Forces and potentials from energy bounds for ¹A₁, ³B₂ and ¹B₂ in Li₂⁴⁺ beside two charges −1 (centred triangle, R = 0.8 bohr)

Two electrons move in the continuum around fixed point charges: Li(1), Li(2) and X(2) form an equilateral triangle, at a distance R from X(1) at its centre, where R = 0.8. In atomic units Ĥ = h₁ + h₂ + 1/r₁₂, with h = −∇²/2 + 1/r_X(1) − 3/r_Li(1) − 3/r_Li(2) + 1/r_X(2). Energies omit the Coulomb energy among the centres, −2·3/0.8 + 1/0.8 − 2·3/1.386 + 9/1.386 ≈ −4.085. The point group is C2v, with X(1) at (0, 0, 0.20), Li(1) at (0, 0.69, −0.20), Li(2) at (0, −0.69, −0.20) and X(2) at (0, 0, 1.00). In each of the sectors ¹A₁ (totally symmetric), ³B₂ (transforming like y) and ¹B₂, the levels are E₀ ≤ E₁ ≤ …, with each multiplet counted once. What does an enclosure of E₀ prove about the exact state?

Bounds are rounded outwards (lower ones and ρ down, upper ones up), and the factor 2λ + 2c − s is rounded up. Relative widths come from the printed numbers.

Certified lower bounds on the levels of h include −5.026 (1a₁), −4.409 (1b₂), −1.731 (2a₁) and −1.267 (2b₂). Their sums bound the levels of Ĥ, as the repulsion is positive. Bazley's projection, 1/r₁₂ ≥ (Q r₁₂ Q)⁻¹ with Q spanned by the pairs of 36 orbitals, restores part of it:

sector | some low configurations without repulsion | Bazley's E₀ ≥ | Bazley's E₁ ≥
¹A₁ | (1a₁)² −10.052, (1b₂)² −8.818, 1a₁ 2a₁ −6.757 | −9.050 | −7.576
³B₂ | 1a₁ 1b₂ −9.435, 1a₁ 2b₂ −6.293, 1b₂ 2a₁ −6.140 | −8.751 | −5.862
¹B₂ | 1a₁ 1b₂ −9.435, 1a₁ 2b₂ −6.293, 1b₂ 2a₁ −6.140 | −7.894 | −5.854

A normalized ψ of K correlated Gaussians has λ = ⟨Ĥ⟩ and r = (Ĥ − λ)ψ. Even with half its kinetic energy, h is certified to stay above −10.8. So with T the electrons' kinetic energy and any s > 0, Ĥ + c ≥ (T + s)/2 for c = 21.6 + s/2. Given ρ ≤ E₁ and μ ≥ ⟨r|(Ĥ + c)⁻¹|r⟩, the weighted Temple inequality bounds λ − E₀ by ε = μ(ρ + c)/(ρ − λ). Where Bazley's bound on E₀ is closer, ε is the distance to that. The part χ of ψ orthogonal to the exact state lies above ρ and has ⟨χ|Ĥ − E₀|χ⟩ ≤ ε, so ‖χ‖² ≤ b = ε/(ρ − λ) and ⟨χ|T|χ⟩ ≤ τ = 2ε + (2λ + 2c − s)b. By hydrogen's inequality ⟨χ|1/r|χ⟩ ≤ ‖χ‖‖∇χ‖, its 1/r₁₂ is at most √(bτ), and its Σ1/r over both electrons twice that. For an operator A ≥ 0, √⟨A⟩ obeys the triangle inequality, so the exact mean lies between the two values (√⟨ψ|A|ψ⟩ ± √⟨χ|A|χ⟩)², once the larger is divided by 1 − b. Each step is rounded outwards, with μ covering the rounding of λ, and each ± has one more unit in its last digit for the rounding of the root before it.

¹A₁ has ρ = −7.576, s = 5 and c = 24.1. Some smaller bases give:

K | λ | μ | ε | b | τ | √(T in ψ) ± √τ | exact T
32 | −9.0067 | 0.00259 | 0.0300 | 0.0210 | 0.589 | 2.789 ± 0.769 | [4.0, 13.0]
64 | −9.00770 | 0.000358 | 0.00414 | 0.00290 | 0.0814 | 2.788 ± 0.287 | [6.2, 9.5]
128 | −9.007816 | 3.80×10⁻⁵ | 0.000439 | 0.000307 | 0.00862 | 2.7884 ± 0.0930 | [7.2, 8.4]

At K = 256 (110 s), λ = −9.0078281 and μ = 4.82×10⁻⁶. Rounding up, ε = 0.0000557, b = 0.0000557/1.4318281 = 3.90×10⁻⁵, τ = 2·0.0000557 + 25.19·3.90×10⁻⁵ = 0.00110 and √(bτ) = 0.000208.

A | mean in ψ | its root ± √(bound in χ) | exact mean | relative width
T | 7.77508 | 2.7884 ± 0.0333 | [7.59, 7.97] | 4.9%
1/r₁₂ | 0.86514 | 0.9301 ± 0.0146 | [0.838, 0.893] | 6.4%
Σ1/r_X(1) | 2.37857 | 1.5423 ± 0.0205 | [2.31, 2.45] | 5.9%
Σ1/r_Li(1) | 3.57028 | 1.8895 ± 0.0205 | [3.49, 3.65] | 4.5%
Σ1/r_X(2) | 1.39504 | 1.1811 ± 0.0205 | [1.346, 1.444] | 7.0%

³B₂ has ρ = −5.862, s = 5 and c = 24.1. Some smaller bases give:

K | λ | μ | ε | b | τ | √(T in ψ) ± √τ | exact T
32 | −8.73446 | 0.000872 | 0.00554 | 0.00193 | 0.0608 | 2.995 ± 0.248 | [7.5, 10.6]
64 | −8.734781 | 0.000111 | 0.000705 | 0.000246 | 0.00775 | 2.9952 ± 0.0882 | [8.4, 9.6]
128 | −8.7348198 | 1.29×10⁻⁵ | 0.0000819 | 2.86×10⁻⁵ | 0.000900 | 2.9952 ± 0.0301 | [8.79, 9.16]

At K = 256 (110 s), λ = −8.7348237 and μ = 2.81×10⁻⁶. Rounding up, ε = 0.0000179, b = 0.0000179/2.8728237 = 6.24×10⁻⁶, τ = 2·0.0000179 + 25.74·6.24×10⁻⁶ = 0.000197 and √(bτ) = 3.51×10⁻⁵.

A | mean in ψ | its root ± √(bound in χ) | exact mean | relative width
T | 8.97111 | 2.9952 ± 0.0142 | [8.88, 9.06] | 2.0%
1/r₁₂ | 0.682896 | 0.82638 ± 0.00594 | [0.673, 0.693] | 2.9%
Σ1/r_X(1) | 2.296911 | 1.51556 ± 0.00839 | [2.271, 2.323] | 2.3%
Σ1/r_Li(1) | 3.677963 | 1.91780 ± 0.00839 | [3.645, 3.711] | 1.8%
Σ1/r_X(2) | 1.382033 | 1.17560 ± 0.00839 | [1.362, 1.402] | 2.9%

¹B₂ has ρ = −5.854, s = 5 and c = 24.1. Some smaller bases give:

K | λ | μ | ε | b | τ | √(T in ψ) ± √τ | exact T
32 | −7.7207 | 0.00284 | 0.0278 | 0.0149 | 0.470 | 2.726 ± 0.687 | [4.1, 11.9]
64 | −7.72179 | 0.000345 | 0.00338 | 0.00181 | 0.0571 | 2.726 ± 0.240 | [6.1, 8.9]
128 | −7.721909 | 3.98×10⁻⁵ | 0.000389 | 0.000209 | 0.00658 | 2.7256 ± 0.0813 | [6.99, 7.89]

At K = 256 (110 s), λ = −7.7219225 and μ = 5.85×10⁻⁶. Rounding up, ε = 0.0000572, b = 0.0000572/1.8679225 = 3.07×10⁻⁵, τ = 2·0.0000572 + 27.76·3.07×10⁻⁵ = 0.000967 and √(bτ) = 0.000173.

A | mean in ψ | its root ± √(bound in χ) | exact mean | relative width
T | 7.42864 | 2.7256 ± 0.0312 | [7.25, 7.61] | 4.8%
1/r₁₂ | 1.55014 | 1.2450 ± 0.0133 | [1.517, 1.584] | 4.3%
Σ1/r_X(1) | 2.25699 | 1.5023 ± 0.0188 | [2.20, 2.32] | 5.3%
Σ1/r_Li(1) | 3.38722 | 1.8404 ± 0.0188 | [3.31, 3.46] | 4.4%
Σ1/r_X(2) | 1.36561 | 1.1686 ± 0.0188 | [1.322, 1.410] | 6.4%

The total energy E is E₀ ∈ [λ − ε, λ] plus the centres' own [−4.0850, −4.0849]. The virial theorem gives the force on a uniform stretch, −R dE/dR = E + ⟨T⟩:

state | E | E + ⟨T⟩ | dE/dR | the frame tends to
¹A₁ | [−13.0929, −13.0927] | [−5.5029, −5.1227] | [6.40, 6.88] | shrink
³B₂ | [−12.8199, −12.8197] | [−3.9399, −3.7597] | [4.69, 4.93] | shrink
¹B₂ | [−11.8070, −11.8068] | [−4.5570, −4.1968] | [5.24, 5.70] | shrink

The exact means are ordered (with overlapping ones in braces) as follows.
T: {¹B₂, ¹A₁} < ³B₂
1/r₁₂: ³B₂ < ¹A₁ < ¹B₂
Σ1/r_X(1): {¹B₂, ³B₂, ¹A₁}
Σ1/r_Li(1): ¹B₂ < {¹A₁, ³B₂}
Σ1/r_X(2): {¹B₂, ¹A₁, ³B₂}